A particle in a floor plan of twelve rectangles

· · A · ·
B C D E F
G H I J ·
K L · · ·

The columns are 1, 1, 2, 2 and 2 wide, and the rows, from the top, 2, 3, 1 and 3 high. Bound the lowest eigenvalue λ of the continuum −∇² in the lettered region, with ψ = 0 on its walls. Then bound the probabilities of some well-occupied rectangles.

Bounds, including those on probabilities, are rounded outwards (lower ones down, upper ones up). Gaps and the probabilities' ranges come from the printed bounds.

Enlarging the region lowers λ, so the enclosing 8×9 box gives λ ≥ π²(1/64 + 1/81) ≥ 0.2760. Rounding it into a disc of the same area 40 also lowers it (Faber–Krahn), so λ ≥ 2.4048²π/40 ≥ 0.4542. Along a wall-to-wall chord of length ℓ, the kinetic energy is at least π²/ℓ² per unit probability. Summed over the axis-parallel chords through a point, 1/ℓ² is 1/64 + 1/49 = 113/3136 in B and C; 1/64 + 1/36 = 25/576 in D; 1/49 + 1/36 = 85/1764 in G and H; 1/36 + 1/36 = 1/18 in I; 1/64 + 1/16 = 5/64 in E; 1/36 + 1/16 = 13/144 in J; and no less in A, F, K and L. So λ ≥ 113π²/3136 ≥ 0.3556.

The inscribed 6×4 rectangle BCDEGHIJ gives λ ≤ 13π²/144 ≤ 0.8911. A better trial state mixes the normalized ground states of four rectangles, each extended by zero: u₁ on BCDEGHIJ (6×4, level 0.8911), u₂ on BCDEF (8×3, level 1.251), u₃ on BCGHKL (2×7, level 2.669) and u₄ on ADI (2×6, level 2.742). Where they overlap, (∫uᵢuⱼ, ∫∇uᵢ·∇uⱼ) is (0.794, 0.613) for u₁u₂; (0.249, 0.119) for u₁u₃; (0.580, 0.319) for u₁u₄; (0.119, 0.0425) for u₂u₃; (0.475, 0.204) for u₂u₄. These are rounded to the safe side, and ψ = 10u₁ + 2u₂ + u₃ + u₄ has ∫ψ² ≥ 156.716 and ∫|∇ψ|² ≤ 133.791, so λ ≤ 0.8538.

Hersch's method gives each shared edge its own number p, and adds p∫ψ² over that edge to the energy on one side and −p∫ψ² on the other, which changes nothing in total. Each rectangle then separates into intervals with these Robin coefficients at their ends (∞ at walls), and λ is at least the lowest rectangle's level. The table gives each interval's two coefficients and its ground state, with rounded constants and coordinates measured within the rectangle, and adds up the exact levels, each rounded down.

rectangle | x ends: ground state | y ends: ground state | level ≥
A | (∞, ∞): sin(πx/2) | (−1.33, ∞): sinh(1.32(2−y)) | 2.467 − 1.733 = 0.734
B | (∞, −0.93): sin(0.455x) | (0.45, ∞): sin(0.712(3−y)) | 0.207 + 0.506 = 0.713
C | (0.93, −0.39): sin(0.387x + 0.39) | (0.62, ∞): sin(0.753(3−y)) | 0.150 + 0.567 = 0.717
D | (0.39, 0.25): cos(0.534x − 0.63) | (0.72, 1.33): sin(0.651(3−y) + 0.45) | 0.285 + 0.423 = 0.708
E | (−0.25, 0.73): sin(0.208(2−x) + 0.28) | (0.98, ∞): sin(0.816(3−y)) | 0.043 + 0.665 = 0.708
F | (−0.73, ∞): sinh(0.615(2−x)) | (∞, ∞): sin(πy/3) | −0.379 + 1.096 = 0.717
G | (∞, −0.76): sin(0.828x) | (0.87, −0.45): sin(0.158y + 0.18) | 0.686 + 0.024 = 0.710
H | (0.76, 0.1): cos(0.848x − 0.73) | (1.61, −0.62): sinh(0.0785y + 0.049) | 0.719 − 0.007 = 0.712
I | (−0.1, −0.04): cosh(0.270(2−x) − 0.15) | (∞, −0.72): sin(0.891y) | −0.073 + 0.794 = 0.721
J | (0.04, ∞): sin(0.810(2−x)) | (∞, −0.98): sin(0.244y) | 0.656 + 0.059 = 0.715
K | (∞, −0.46): sin(1.21x) | (∞, −0.87): sinh(0.860y) | 1.455 − 0.740 = 0.715
L | (0.46, ∞): sin(1.82(1−x)) | (∞, −1.61): sinh(1.61y) | 3.307 − 2.592 = 0.715

Hence λ ≥ 0.708, set by D and E. Subdividing tightens this. Each row below uses the optimal p on its grid for the lower bound, and Rayleigh–Ritz with piecewise biquadratic functions for the upper one. Graded parts grow as 1:3:5:… from both ends.

parts per side | numbers p | functions | lower | upper | gap/upper | time
1 | 15 | 31 | 0.711 | 0.770 | 7.7% | 9 ms
2 equal | 78 | 157 | 0.723 | 0.761 | 5.0% | 20 ms
4 equal | 348 | 697 | 0.737 | 0.756 | 2.5% | 50 ms
8 equal | 1464 | 2929 | 0.7460 | 0.7545 | 1.1% | 0.2 s
8 graded | 1464 | 2929 | 0.7498 | 0.7537 | 0.52% | 0.2 s
16 graded | 6000 | 12001 | 0.7523 | 0.7535 | 0.16% | 0.9 s

The certificate's 0.708 closes 85% of the gap between Faber–Krahn's 0.4542 and the upper bound 0.7535.

Add a potential ±v where the ground state has probability P. As a trial state it gives λ(±v) ≤ λ ± vP, so with λ ≤ 0.7535, Hersch's lower bounds on λ(+v) and λ(−v) confine P.

place | v | λ(+v) ≥ | λ(−v) ≥ | proved range of P | best trial state
D | 0.1 | 0.8008 | 0.7001 | 47.3% to 53.4% | 50.4%
E | 0.1 | 0.7751 | 0.7248 | 21.6% to 28.7% | 25.1%
C | 0.2 | 0.7727 | 0.7262 | 9.6% to 13.7% | 11.6%
I | 0.5 | 0.7709 | 0.7283 | 3.4% to 5.1% | 4.2%